70 electrons in a three-dimensional parabolic dot

N = 70 electrons have H = Σ½(pᵢ² + rᵢ²) + ΣV(rᵢⱼ) on ℝ³, in oscillator units, with V = 1/r for each of 2415 pair distances r. This is Hooke's atom with ω = 1 in atomic units. E is the ground-state energy.

Bounds are rounded outwards (lower ones down, upper ones up), and the constants in the tangent and Onsager bounds in the safe direction. Gaps come from the printed numbers.

Filling shells gives 2 × 1.5 + 6 × 2.5 + 12 × 3.5 + 20 × 4.5 + 30 × 5.5 = 315 for V = 0, of which 313.5 is internal. Keeping fractions x of the internal kinetic energy and y of the trap leaves 313.5√(xy).

Tangent: convexity in r² gives 1/r ≥ 3/(2 × 4.45) − r²/(2 × 4.45³). Over 2415 pairs that uses 70 × 1/4.45³ ≤ 0.79437 of the trap, so E ≥ 1.5 + 313.5√0.20563 + 3622.5/4.45, at least 957.70.

Pairs: give them 0.15 of the kinetic energy and 0.82 of the trap, as 0.3p²/70 + 0.82r²/140 + 1/r each. Its levels are certified to be at least 0.3493 if even and 0.3498 if odd, and the Young diagram [2³⁵] allows the most even pairs, (2415 − 1155)/2 = 630. So E ≥ 1.5 + 313.5√(0.85 × 0.18) + 630 × 0.3493 + 1785 × 0.3498 ≥ 968.57. Giving them everything, as Hall and Post do, yields 947.00.

Onsager: centre a countercharge 70 on the centre of mass, ρ = 0, filling a ball of radius 4.4. Its potential is at least 105(1 − ρ²/58.08)/4.4, and its self-energy is 2940/4.4. Spreading each electron in a ball of radius 4.4/∛70 costs at most 0.9∛70/4.4. As field energy is positive, ΣV + 0.821751 × ½Σρᵢ² ≥ 1 × (1002.2727 − 59.0094) up to rounding, so E ≥ 1.5 + 313.5√0.178249 + 943.2633, at least 1077.12.

From above, take the closed-shell determinant at internal frequency Ω. By relative quanta q, with 1/r in units of √(Ω/2π):
q | pairs | ⟨1/r⟩ | product
0 | 13895/128 | 2 | 217.1094
1 | 9135/16 | 4/3 | 761.2500
2 | 7455/32 | 7/6 | 271.7969
3 | 1365/2 | 1 | 682.5000
4 | 12285/64 | 11/12 | 175.9570
5 | 6615/16 | 5/6 | 344.5313
6 | 2695/32 | 25/32 | 65.7959
7 | 945/8 | 35/48 | 86.1328
8 | 1575/128 | 133/192 | 8.5236
The sum is 2613.5969, so the energy is 1.5 + 156.75(Ω + 1/Ω) + 1042.6743√Ω, and Ω = 0.4 gives E ≤ 1115.53.

Relative to the shift 1115.53 − 315, the gaps are 20% for the tangent, 18% for pairs and 4.8% for Onsager, so 1077.12 ≤ E ≤ 1115.53.

For other N:
N | free | tangent point | tangent bound | radius | Onsager | Ω | upper
35 | 127.5 | 3.7 | 312.75 | 3.6 | 342.10 | 0.49 | 359.05
69 | 309.5 | 4.45 | 935.75 | 4.35 | 1051.84 | 0.4 | 1089.70
71 | 321.5 | 4.5 | 980.21 | 4.4 | 1103.05 | 0.4 | 1142.19
140 | 798 | 5.45 | 2972.30 | 5.4 | 3412.26 | 0.33 | 3502.16